A moment hierarchy for spins 1/2 on a 20-site fragment of the square lattice

All 20 sites have spin s = 1/2. H = Σ J Sᵢ·Sⱼ over 28 bonds:
J = 1 on the path 5–6–…–10, the path 11–12–…–16, 1–2, 1–3, 2–4, 3–4, 3–7, 4–8, 5–11, 6–12, 7–13, 8–14, 9–15, 10–16, 13–17, 14–18, 17–18, 17–19, 18–20, 19–20
It has 1,048,576 states and 8 site symmetries. Enclose its ground-state energy E₀.

Bounds are rounded outwards (lower ones down, upper ones up). Gaps and percentages come from the printed bounds.

Luttinger–Tisza. As a matrix, J + diag(μ) ⪰ 0 for μ = 2 on {1,2,5,10,11,16,19,20}, 3 on {3,4,6,9,12,15,17,18} and 4 on {7,8,13,14}. Then H + ½Σ μSᵢ² is a sum of squares, and E₀ ≥ −½Σ μ s(s+1) = −½(8×2×0.75 + 8×3×0.75 + 4×4×0.75) ≥ −21.000. With s² instead, unentangled states have ⟨H⟩ ≥ −7.000.

Or split H into solvable pieces and their symmetry images, and add up the minima. S(A) sums the spins on the sites A:
  0.5 S₇·S(3,6,8,13) ≥ −0.5×(1/2)×(2 + 1) = −0.75; likewise S₈·S(4,7,9,14), S₁₃·S(7,12,14,17) and S₁₄·S(8,13,15,18)
  0.5 S₃·S(1,4,7) ≥ −0.5×(1/2)×(3/2 + 1) = −0.625 [8 images]
  0.5 S₁·S(2,3) ≥ −0.5×(1/2)×(1 + 1) = −0.5 [8 images]
Pairs in several pieces get their full J: 2×0.5 = 1 on 1–2, 1–3, 3–4, 3–7, 7–8 (and pairs equivalent by symmetry). So E₀ ≥ −4×0.75 − 8×0.625 − 8×0.5 = −12. Luttinger–Tisza's optimum would make 0.5 S₇·S(3,6,8,13) ≈ −1.50, below its minimum.

Singlets on 1–3, 2–4, 5–11, 6–12, 7–13, 8–14, 9–15, 10–16, 17–19, 18–20 give E₀ ≤ −10×0.75 = −7.5.

Matrix-product states of spin 0 keeping 10, 30 and 100 multiplets (0.8 s) certify E₀ ≤ −11.128, −11.1321 and −11.1321. From below, minimize ⟨H⟩ over moments that obey ⟨O†O⟩ ≥ 0 for O in a growing span of operators, and two commutator conditions that any ground state meets. Quadratics are Sᵢ·Sⱼ, Sᵢ×Sⱼ and the symmetric traceless tensors SᵢᵃSⱼᵇ. Gaps are relative to the best trial energy, −11.1321:
  the identity and the 20 spins, which is Luttinger–Tisza with the best μ (30 moments, <0.1 s): E₀ ≥ −21.000, gap 89%
  + quadratics on the 28 bonds (176 moments, <0.1 s): E₀ ≥ −11.448, gap 2.8%
  + quadratics on 66 pairs within distance 2 (633 moments, 0.5 s): E₀ ≥ −11.334, gap 1.8%
  + quadratics on all 190 pairs (1928 moments, 8 s): E₀ ≥ −11.211, gap 0.71%
  + ⟨[H, Sᵢ·Sⱼ×Sₖ]⟩ = 0 (1928 moments, 10 s): E₀ ≥ −11.184, gap 0.47%
  + ⟨[O†, [H, O]]⟩ ≥ 0 (1928 moments, 35 s): E₀ ≥ −11.171, gap 0.35%
  + Sᵢ(Sⱼ·Sₖ) and Sᵢ·Sⱼ×Sₖ on connected sites (3678 moments, 55 s): E₀ ≥ −11.1409, gap 0.079%
So −0.55705 ≤ E₀/20 ≤ −0.55660. Entanglement gains at least −7 + 11.1321 = 4.1321, and the enclosure's width, 0.0088, is 0.21% of that.

The quadratics gain 9.789 in reaching −11.211. That bound falls to −11.287 (under 1% of the gain lost) without Sᵢ·Sⱼ, falls to −11.246 (under 1% of the gain lost) without Sᵢ×Sⱼ and falls to −11.221 (under 1% of the gain lost) without the tensors.

Uncertified mean ⟨Sᵢ·Sⱼ⟩ in the last relaxation (trial state in brackets), for 64 of the 190 pairs:
  distance 1: −0.533 (−0.533) on 4 pairs like 1–2, −0.434 (−0.434) on 8 pairs like 1–3, −0.441 (−0.440) on 4 pairs like 3–4, −0.287 (−0.287) on 8 pairs like 3–7, −0.370 (−0.368) on 4 pairs like 7–8
  distance 2: 0.238 (0.238) on 8 pairs like 1–4, 0.144 (0.145) on 8 pairs like 1–7
  distance 3: −0.079 (−0.080) on 8 pairs like 1–6
  distance 4: 0.056 (0.057) on 4 pairs like 1–5
  distance 5: −0.055 (−0.056) on 8 pairs like 1–10
The pieces' gap of 7.8% arises as the trial state's unrounded correlations give 0.5 S₇·S(3,6,8,13) ≈ −0.66 against −0.75, 0.5 S₃·S(1,4,7) ≈ −0.58 against −0.625 and 0.5 S₁·S(2,3) ≈ −0.48 against −0.5.

With ⟨H⟩ at most the trial energy, quadratics and commutators certify that in any ground state ⟨Sᵢ·Sⱼ⟩, averaged over the 8 pairs like 3–7, is in [−0.313, −0.268], below the unentangled limit −0.25. Likewise S(S+1) ≤ 0.4, so the total spin is 0. As no loop is frustrated, Lieb–Mattis agrees.